Casimir bounds for Cr₁₆ as a polyhedron of 6 triangles, 3 quadrilaterals, 4 pentagons and 1 hexagon

All 16 sites are Cr³⁺ (s = 3/2). H = Σ J Sᵢ·Sⱼ over 28 bonds (model values, cm⁻¹):
J = 10 on 1–2, 1–12, 2–3, 3–12, 7–8, 7–10, 8–9, 9–10
J = 4 on the path 3–4–…–7, the path 10–11–…–16, 1–16, 2–4, 2–16, 4–6, 5–11, 6–8, 8–15, 9–15, 10–13, 14–16
Bound E₀, the lowest of its 4.3×10⁹ energies, by splitting H into solvable pieces.

Bounds are rounded outwards (lower ones down, upper ones up). Gaps, the slack and its shares come from the printed numbers.

If H is a sum of pieces, E₀ is at least the sum of their lowest eigenvalues. S(A) sums the spins on the sites A, so S(A)² = Σ s(s+1) + 2Σ Sᵢ·Sⱼ. Two such spins of sizes a and b, coupled to c (written a ⊗ b → c), have S(A)·S(B) = [c(c+1) − a(a+1) − b(b+1)]/2. Images are under the 4 symmetries generated by (1 3)(4 16)(5 14)(6 15)(7 9)(11 13) and (1 7)(2 8)(3 9)(4 15)(5 14)(6 16)(10 12)(11 13).

Minimizing each bond, E₀ ≥ −8×10×(3/2)×(3/2 + 1) − 20×4×(3/2)×(3/2 + 1) = −600. That would need S₂·S(1,3,4,16) = −4×3.75 = −15, below its minimum −10.5.

A star is a site with some of its neighbours. A linear program shares the couplings among stars:
  2 S₂·S(1,3,4,16) ≥ −2×(3/2)×(6 + 1) = −21; likewise S₈·S(6,7,9,15)
  2 S₄·S(2,3,5,6) ≥ −2×(3/2)×(6 + 1) = −21; likewise S₆·S(4,5,7,8), S₁₅·S(8,9,14,16) and S₁₆·S(1,2,14,15)
  2 S₁·S(2,12,16) ≥ −2×(3/2)×(9/2 + 1) = −16.5; likewise S₃·S(2,4,12), S₇·S(6,8,10) and S₉·S(8,10,15)
  4 S₁₀·S(7,9,11) ≥ −4×(3/2)×(9/2 + 1) = −33; likewise S₁₀·S(7,9,13), S₁₂·S(1,3,11) and S₁₂·S(1,3,13)
  6 S₂·S(1,3) ≥ −6×(3/2)×(3 + 1) = −36; likewise S₈·S(7,9)
  2 S₅·S(4,11) ≥ −2×(3/2)×(3 + 1) = −12; likewise S₅·S(6,11), S₁₄·S(13,15) and S₁₄·S(13,16)
Pairs in several pieces get their full J: 6 + 2×2 = 10 on 1–2; 2×4 + 2 = 10 on 1–12; 2×2 = 4 on 1–16, 2–4, 4–5, 4–6, 5–11 (and pairs equivalent by symmetry). So E₀ ≥ −2×21 − 4×21 − 4×16.5 − 4×33 − 2×36 − 4×12 = −444. No weights do better: ⟨Sᵢ·Sⱼ⟩ = −3 on 1–2, 1–12; −2.25 on 1–16, 2–4, 4–5, 10–11; −3.75 on 4–6, 5–11 (and images) obeys all such inequalities at this energy. But it makes S(4,5,6)² = 11.25 + 2×(−2×2.25 − 3.75) = −5.25, below its minimum 0.75.

Adding triangles:
  4 S₁₁·S(5,10,12) ≥ −4×(3/2)×(9/2 + 1) = −33; likewise S₁₃·S(10,12,14)
  2 S(1,2,16)² ≥ 2×(1/2)×(3/2) = 1.5; likewise S(2,3,4)², S(6,7,8)² and S(8,9,15)²
  6 S₂·S(1,3) ≥ −6×(3/2)×(3 + 1) = −36; likewise S₈·S(7,9)
  2 S(4,5,6)² ≥ 2×(1/2)×(3/2) = 1.5; likewise S(14,15,16)²
  10 S₁₀·S(7,9) ≥ −10×(3/2)×(3 + 1) = −60; likewise S₁₂·S(1,3)
Pairs in several pieces get their full J: 6 + 4 = 10 on 1–2 (and pairs equivalent by symmetry). Subtract the squares' s(s+1) terms, 36×3.75 = 135. So E₀ ≥ −2×33 + 4×1.5 − 2×36 + 2×1.5 − 2×60 − 135 = −384. Bicliques such as S(1,3)·S(2,12) gain nothing.

Any state's mean energy bounds E₀ from above. A collinear state with 2, 5, 8, 10, 12, 14 down frustrates 1–16, 3–4, 4–6, 6–7, 9–15, 15–16 and gives −8×22.5 − 14×9 + 6×9 = −252. In a coupled state Sᵢ acts as gᵢS(A) (projection theorem), with g = 1 at first. Joining A to B adds the energy K times the product S(A)·S(B), where K = Σ J gᵢgⱼ over the bonds between them:
  Align S(1,3) to 3: g = 1/2.
  Align S(2,12,16) to 9/2: g = 1/3, inner bonds 4×2.25 = 9.
  Align S(7,9) to 3: g = 1/2.
  Align S(8,10) to 3: g = 1/2.
  Align S(13,15) to 3: g = 1/2.
  S₄ with S₆, 3/2 ⊗ 3/2 → 1: product (2 − 3.75 − 3.75)/2 = −2.75, K = 4, energy −11; g scales by 1/2 and 1/2.
  S(4,6) with S₁₁, 1 ⊗ 3/2 → 5/2: product (8.75 − 2 − 3.75)/2 = 1.5, K = 0, energy 0; g scales by (2 + 1.5)/8.75 = 2/5 and 3/5.
  S(4,6,11) with S₅, 5/2 ⊗ 3/2 → 1: product (2 − 8.75 − 3.75)/2 = −5.25, K = 2×4×(1/5) + 4×(3/5) = 4, energy −21; g scales by (8.75 − 5.25)/2 = 7/4 and −3/4.
  S(13,15) with S₁₄, 3 ⊗ 3/2 → 3/2: product (3.75 − 12 − 3.75)/2 = −6, K = 2×4×(1/2) = 4, energy −24; g scales by (12 − 6)/3.75 = 8/5 and −3/5.
  S(4,5,6,11) with S(13,14,15), 1 ⊗ 3/2 → 5/2: product (8.75 − 2 − 3.75)/2 = 1.5, K = 0, energy 0; g scales by (2 + 1.5)/8.75 = 2/5 and 3/5.
  S(1,3) with S(2,12,16), 3 ⊗ 9/2 → 3/2: product (3.75 − 12 − 24.75)/2 = −16.5, K = 4×10×(1/3)×(1/2) + 4×(1/3)×(1/2) = 22/3, energy −121; g scales by (12 − 16.5)/3.75 = −6/5 and 11/5.
  S(1,2,3,12,16) with S(4,5,6,11,13,14,15), 3/2 ⊗ 5/2 → 1: product (2 − 3.75 − 8.75)/2 = −5.25, K = 4×(7/50)×(11/15) + 4×(−3/5)×(7/50) + 4×(21/50)×(11/15) + 2×4×(12/25)×(11/15) + 4×(−9/25)×(11/15) = 46/15, energy −16.1; g scales by (3.75 − 5.25)/2 = −3/4 and 7/4.
  S(1…6,11…16) with S(7,9), 1 ⊗ 3 → 4: product (20 − 2 − 12)/2 = 3, K = 4×(49/200)×(1/2) + 4×(1/2)×(21/25) = 2.17, energy 6.51; g scales by (2 + 3)/20 = 1/4 and 3/4.
  S(1…7,9,11…16) with S(8,10), 4 ⊗ 3 → 1: product (2 − 20 − 12)/2 = −15, K = 4×(49/800)×(1/2) + 4×10×(3/8)×(1/2) + 4×(147/800)×(1/2) + 2×4×(21/100)×(1/2) = 8.83, energy −132.45.
So E₀ ≤ 9 − 11 − 21 − 24 − 121 − 16.1 + 6.51 − 132.45 = −310.04, with S = 1.

method | certified E₀ | relative gap to −328.71
28 bonds | ≥ −600.00 | 83%
+ 120 stars | ≥ −444.00 | 35%
+ 6 triangles | ≥ −384.00 | 17%
+ 3 bicliques | ≥ −384.00 | 17%
+ mixtures of S(A)², S(B)², S(A)·S(B) on pairs, ≤ 6 connected sites, stars or bicliques (0.5 s) | ≥ −365.43 | 11%
SDP, ⟨O†O⟩ ≥ 0 for O linear in the spins (38 moments, <0.1 s) | ≥ −443.85 | 35%
SDP, O quadratic (1942 moments, 5 s) | ≥ −333.42 | 1.4%
collinear | ≤ −252.00 | 23%
coupled | ≤ −310.04 | 5.7%
matrix-product state (80 multiplets kept, S = 2, 6 s) | ≤ −328.71 | 0

Uncertified ⟨Sᵢ·Sⱼ⟩, averaged over images, in the matrix-product state (coupled state in brackets): −2.83 (−2.78) on 1–2, −2.79 (−2.78) on 1–12, 0.18 (−0.17) on 1–16, −0.78 (−0.08) on 2–4, −1.12 (−0.93) on 4–5, −2.64 (−2.30) on 4–6, −2.81 (−3.08) on 5–11, −2.04 (−1.60) on 10–11. The last split's slack, −328.71 + 384 = 55.29, divides among its pieces by how far their means in that state (from unrounded correlations) exceed their minima:
piece | mean | minimum | share with images
2 S(1,2,16)² | 8.8 | 1.5 | 53%
4 S₁₁·S(5,10,12) | −27.6 | −33 | 20%
10 S₁₀·S(7,9) | −55.9 | −60 | 15%
6 S₂·S(1,3) | −34.0 | −36 | 7%
2 S(4,5,6)² | 3.0 | 1.5 | 5%